Handy–Bessis bounds for a superconducting island with Josephson energy −20 cos φ − 1.2 cos 2φ + 0.4 cos 4φ

A superconducting island has H = 4n² + V in units of its charging energy e²/2C, with V = −20 cos φ − 1.2 cos 2φ + 0.4 cos 4φ. The phase φ has period 2π, and n = −i d/dφ counts Cooper pairs, with no cut-off. V has a local minimum of −20.8 at φ = 0; a local maximum of 19.2 at φ = π. Bound the lowest level, E₀.

Bounds, including derived ones, are rounded outwards (lower ones down, upper ones up). Widths come from the printed numbers.

The lowest state has no node, so cₜ = ∫ψ cos tφ dφ are the moments of a positive measure. For a test function h, (H − E)h = R with
  R = −4h″ + (−20 cos φ − 1.2 cos 2φ + 0.4 cos 4φ − E)h.
At E = E₀, ∫Rψ dφ = 0. Taking h = cos tφ gives
  0.2cₜ₊₄ − 0.6cₜ₊₂ − 10cₜ₊₁ + [4t² − E]cₜ − 10cₜ₋₁ − 0.6cₜ₋₂ + 0.2cₜ₋₄ = 0
With c₀ = 1, in terms of E, c₁, c₂ and c₃,
  c₄ = 2.5E + 50c₁ + 3c₂
  c₅ = 50 − 17c₁ + 5Ec₁ + 50c₂ + 2c₃
  c₆ = 3 + 7.5E + 200c₁ − 72c₂ + 5Ec₂ + 50c₃
  c₇ = 150 + 125E + 2451c₁ + 15Ec₁ + 350c₂ − 174c₃ + 5Ec₃
  c₈ = 2508 − 777.5E + 12.5E² − 16250c₁ + 500Ec₁ + 1327c₂ + 30Ec₂ + 300c₃

Their Toeplitz matrix must be positive. Where that fails, some h has R > 0, which the integral above forbids at E₀. At E = −16,
  h = 2.2 + cos 2φ
  h″ = −4 cos 2φ
  R = 34.6 − 54 cos φ + 29.56 cos 2φ − 10 cos 3φ + 0.28 cos 4φ + 0.2 cos 6φ
R is positive, with minimum 0.64 at φ = 0. As h > 0 too, the local energy E + R/h exceeds E, and E₀ > −16 (Barta).
At E = −14.62,
  h = 157 + 210 cos φ + 80 cos 2φ + 20 cos 3φ + cos 4φ
  h″ = −210 cos φ − 320 cos 2φ − 180 cos 3φ − 16 cos 4φ
  R = 147.54 − 163.8 cos φ − 23.4 cos 2φ + 118.4 cos 3φ − 106.58 cos 4φ + 20 cos 5φ + 15.4 cos 6φ + 4 cos 7φ + 0.2 cos 8φ
R is positive, with minimum 2.0 at φ ≈ ±0.347. Also h > 0, so E₀ > −14.62.
At E = −10,
  h = −2 cos φ − cos 2φ
  h″ = 2 cos φ + 4 cos 2φ
  R = 20.6 − 16.8 cos φ − 6.2 cos 2φ + 10.8 cos 3φ + 0.6 cos 4φ − 0.4 cos 5φ − 0.2 cos 6φ
R is positive, with minimum 0.76 at φ ≈ ±0.800. Here h changes sign at φ ≈ ±1.20. Kept only where h < 0, so that hR < 0, the test function is a trial state of energy below E, so E₀ < −10.
At E = −14.43,
  h = −78 − 115 cos φ − 43 cos 2φ − 10 cos 3φ − cos 4φ
  h″ = 115 cos φ + 172 cos 2φ + 90 cos 3φ + 16 cos 4φ
  R = 50.06 − 56.45 cos φ + 27.11 cos 2φ − 18.3 cos 3φ + 16.17 cos 4φ − 7 cos 5φ − 8 cos 6φ − 2 cos 7φ − 0.2 cos 8φ
R is positive, with minimum 1.4 at φ = 0. Here h changes sign at φ ≈ ±2.56, so E₀ < −14.43.
The table has the best bounds found as more moments are used, each with an exactly checked h. Diagonalization guides the search for E. The interval's width is relative to the first excitation energy, E₁ − E₀ ≈ 12.3.

moments up to | largest parity block | E₀ | width | seconds
harmonic 4 | 3 | [−20.9, 19.3] | 3.3 | 0.03
harmonic 6 | 4 | [−15.6, −11.7] | 0.32 | 0.03
harmonic 8 | 5 | [−14.60, −14.45] | 0.012 | 0.04
harmonic 10 | 6 | [−14.533, −14.518] | 0.0012 | 0.05
harmonic 12 | 7 | [−14.524965, −14.524876] | 7.2×10⁻⁶ | 0.05
harmonic 14 | 8 | [−14.524928, −14.524913] | 1.2×10⁻⁶ | 0.06
harmonic 16 | 9 | [−14.5249208, −14.5249206] | 1.6×10⁻⁸ | 0.08

Let E* be the lowest level for V = −10 cos φ − 1.2 cos 2φ + 0.4 cos 4φ. With test functions h,
  R = −4h″ + (−10 cos φ − 1.2 cos 2φ + 0.4 cos 4φ − E)h
  0.2cₜ₊₄ − 0.6cₜ₊₂ − 5cₜ₊₁ + [4t² − E]cₜ − 5cₜ₋₁ − 0.6cₜ₋₂ + 0.2cₜ₋₄ = 0
  c₄ = 2.5E + 25c₁ + 3c₂
  c₅ = 25 − 17c₁ + 5Ec₁ + 25c₂ + 2c₃
  c₆ = 3 + 7.5E + 100c₁ − 72c₂ + 5Ec₂ + 25c₃
At E = −7,
  h = 3 + 2 cos φ + cos 2φ
  h″ = −2 cos φ − 4 cos 2φ
  R = 10.4 − 14.2 cos φ + 9.6 cos 2φ − 5.8 cos 3φ + 0.6 cos 4φ + 0.4 cos 5φ + 0.2 cos 6φ
R is positive, with minimum 0.89 at φ ≈ ±1.68. Also h > 0, so E* > −7.
At E = −6.1,
  h = −20000 − 24800 cos φ − 7000 cos 2φ − 1000 cos 3φ + cos 4φ
  h″ = 24800 cos φ + 28000 cos 2φ + 9000 cos 3φ − 16 cos 4φ
  R = 6200.2 − 200 cos φ − 3100.6 cos 2φ + 2815 cos 3φ + 1270.1 cos 4φ − 4365 cos 5φ − 1400.6 cos 6φ − 200 cos 7φ + 0.2 cos 8φ
R is positive, with minimum 310 at φ ≈ ±1.10. Here h < 0, so the local energy E + R/h is below E, and E* < −6.1.
Moments up to harmonic 16 put E* in [−6.2556785, −6.2556782], and E* − E₀ in [8.2692421, 8.2692426].